Casimir bounds for a Heisenberg magnet in a field on an infinite chain of period four

Site i has spin sᵢ and spin vector Sᵢ (ħ = 1). H is the sum of h over all shifts of the site numbers by multiples of 4. Enclose the ground-state energy per cell, e₀, for
  (a) h = S₁·S₂ + 3S₂·S₃ + 3S₃·S₄ + S₄·S₅ − 3(S₁ᶻ + S₂ᶻ + S₃ᶻ + S₄ᶻ), with all spins 1/2
  (b) h = S₁·S₂ + 2S₂·S₃ + S₃·S₄ + 3S₄·S₅ − 6(S₁ᶻ + S₂ᶻ + S₃ᶻ + S₄ᶻ), with all spins 3/2
  (c) h = S₁·S₂ + S₂·S₃ + S₃·S₄ + 2S₄·S₅ − 5(S₁ᶻ + S₂ᶻ + S₃ᶻ + S₄ᶻ), with spin 3/2 on site 1; 1 on sites 2 and 4; 2 on site 3

Bounds are rounded outwards (lower ones down, upper ones up). Percentages come from the rounded numbers as printed.

(a) Giving each term its own lowest eigenvalue, e₀ ≥ −12. Larger blocks can do better, and the addition of angular momenta solves some of them. Translates of a term count as the same term.

If the spins of two groups of sites add up to p ≥ q, the scalar product of their spin vectors is at least −q(p + 1). Two groups of sites whose spins add up to p and q have, at total spin S, a scalar product of at least [S(S+1) − p(p+1) − q(q+1)]/2. When a block's field μ equals one of its allowed values of S, S(S+1)/2 − μS is least there. Allowing single bonds to take shares of the field, write h as the sum of the left sides in
  −S₁ᶻ ≥ −1/2
  −S₄ᶻ ≥ −1/2
  S₅·S₄ − (S₄ + S₅)ᶻ ≥ (2 − 2·(3/4))/2 − 1 = −3/4
  S₁·S₂ − (S₁ + S₂)ᶻ ≥ −3/4
  S₂·S₃ ≥ −(1/2)·(3/2) = −3/4
  2[S₂·S₃ − (S₂ + S₃)ᶻ] ≥ 2[(2 − 2·(3/4))/2 − 1] = −3/2
  2S₃·S₄ ≥ −2·(1/2)·(3/2) = −3/2
  S₃·S₄ − (S₃ + S₄)ᶻ ≥ −3/4
The shared terms add up: −1 − 1 − 1 = −3 for S₁ᶻ, S₄ᶻ; −1 − 2 = −3 for S₂ᶻ; 1 + 2 = 3 for S₂·S₃; −2 − 1 = −3 for S₃ᶻ; 2 + 1 = 3 for S₃·S₄. So e₀ ≥ −7.

Allowing stars (a site with some of its neighbours), write h as the sum of the left sides in
  −S₁ᶻ ≥ −1/2
  S₅·S₄ − (S₄ + S₅)ᶻ ≥ −3/4
  S₁·S₂ − (S₁ + S₂)ᶻ ≥ −3/4
  S₂·S₃ − (S₂ + S₃)ᶻ ≥ −3/4
  S₃·S₄ − (S₃ + S₄)ᶻ ≥ −3/4
  (4/3)S₃·(S₂ + S₄) ≥ −(4/3)·(1/2)·2 = −4/3
  (2/3)[S₃·(S₂ + S₄) − (3/2)(S₂ + S₃ + S₄)ᶻ] ≥ (2/3)[(15/4 − 3/4 − 2)/2 − 9/4] = −7/6
Here −1 − 1 − 1 = −3 for S₁ᶻ; −1 − 1 − (2/3)·(3/2) = −3 for S₄ᶻ, S₂ᶻ, S₃ᶻ; 1 + 4/3 + 2/3 = 3 for S₂·S₃, S₃·S₄. So e₀ ≥ −6.

For an upper bound, take the state, repeated every four sites, with
  S₃ and S₂ + S₄ (spin 1) coupled to spin 1/2 up, with scalar product −1 and ⟨S₂ᶻ⟩ = ⟨S₄ᶻ⟩ = 1/3, ⟨S₃ᶻ⟩ = −1/6
  S₁ᶻ = 1/2
In a group of sites at its largest spin p, Sᵢ acts as sᵢ/p times the group's spin, and an inner bond gives sᵢsⱼ. The moments follow from a rule: if spins p and q are coupled to total spin S with Sᶻ = S, the first has the mean z component [S(S+1) + p(p+1) − q(q+1)]/(2S + 2). A bond between separate factors of the state gives ⟨Sᵢᶻ⟩⟨Sⱼᶻ⟩. This gives ⟨h⟩ = (1/2)·(1/3) + 3·(−1/2) + 3·(−1/2) + (1/3)·(1/2) − 3 = −17/3 ≤ −5.6666.

Hence −6 ≤ e₀ ≤ −5.6666, a gap of 5.9% of the trial energy's depth below the spectrum's mean (at 0). A ring of 12 sites gives −5.705 (uncertified).

(b) Term by term, e₀ ≥ −249/4.

Allowing single bonds to take shares of the field, write h as the sum of the left sides in
  2[S₅·S₄ − (S₄ + S₅)ᶻ] ≥ 2[(2 − 2·(15/4))/2 − 1] = −15/2
  S₅·S₄ − 2(S₄ + S₅)ᶻ ≥ (6 − 2·(15/4))/2 − 4 = −19/4
  S₁·S₂ − 2(S₁ + S₂)ᶻ ≥ −19/4
  2[S₂·S₃ − 2(S₂ + S₃)ᶻ] ≥ 2[(6 − 2·(15/4))/2 − 4] = −19/2
  S₃·S₄ − 2(S₃ + S₄)ᶻ ≥ −19/4
Here 2 + 1 = 3 for S₄·S₅; −2 − 1·2 − 1·2 = −6 for S₁ᶻ, S₄ᶻ; −1·2 − 2·2 = −6 for S₂ᶻ; −2·2 − 1·2 = −6 for S₃ᶻ. So e₀ ≥ −125/4 = −31.25. Allowing stars gains nothing.

For an upper bound, take the state, repeated every four sites, with
  S₂ and S₃ coupled to spin 2 up, with scalar product −3/4 and ⟨S₂ᶻ⟩ = ⟨S₃ᶻ⟩ = 1
  S₅ and S₄ coupled to spin 1 up, with scalar product −11/4 and ⟨S₄ᶻ⟩ = ⟨S₅ᶻ⟩ = 1/2
This gives ⟨h⟩ = 1/2 + 2·(−3/4) + 1/2 + 3·(−11/4) − 6·3 = −107/4 = −26.75.

Hence −31.25 ≤ e₀ ≤ −26.75, a gap of 17% of the trial energy's depth below the spectrum's mean (at 0). A ring of 4 sites gives −29.175.

(c) Term by term, e₀ ≥ −41.

Allowing single bonds to take shares of the field, write h as the sum of the left sides in
  2[S₅·S₄ − (3/2)(S₄ + S₅)ᶻ] ≥ 2[(15/4 − 15/4 − 2)/2 − 9/4] = −13/2
  (1/2)[S₁·S₂ − (3/2)(S₁ + S₂)ᶻ] ≥ (1/2)[(15/4 − 15/4 − 2)/2 − 9/4] = −13/8
  (1/2)[S₁·S₂ − (5/2)(S₁ + S₂)ᶻ] ≥ (1/2)[(35/4 − 15/4 − 2)/2 − 25/4] = −19/8
  S₂·S₃ − 3(S₂ + S₃)ᶻ ≥ (12 − 2 − 6)/2 − 9 = −7
  S₃·S₄ − 2(S₃ + S₄)ᶻ ≥ (6 − 6 − 2)/2 − 4 = −5
Here −2·(3/2) − (1/2)·(3/2) − (1/2)·(5/2) = −5 for S₁ᶻ; −2·(3/2) − 1·2 = −5 for S₄ᶻ; 1/2 + 1/2 = 1 for S₁·S₂; −(1/2)·(3/2) − (1/2)·(5/2) − 1·3 = −5 for S₂ᶻ; −1·3 − 1·2 = −5 for S₃ᶻ. So e₀ ≥ −45/2 = −22.5. Allowing stars gains nothing.

For an upper bound, take the state, repeated every four sites, with
  S₄ and S₃ + S₅ (spin 7/2) coupled to spin 5/2 up, with scalar product −9/2 and ⟨S₃ᶻ⟩ = 90/49, ⟨S₄ᶻ⟩ = −5/7, ⟨S₅ᶻ⟩ = 135/98
  S₂ᶻ = 1
This gives ⟨h⟩ = 135/98 + 90/49 − 18/7 + 2·(−27/14) − 5·(7/2) = −145/7 ≤ −20.7142.

Hence −22.5 ≤ e₀ ≤ −20.7142, a gap of 8.6% of the trial energy's depth below the spectrum's mean (at 0). A ring of 4 sites gives −21.730.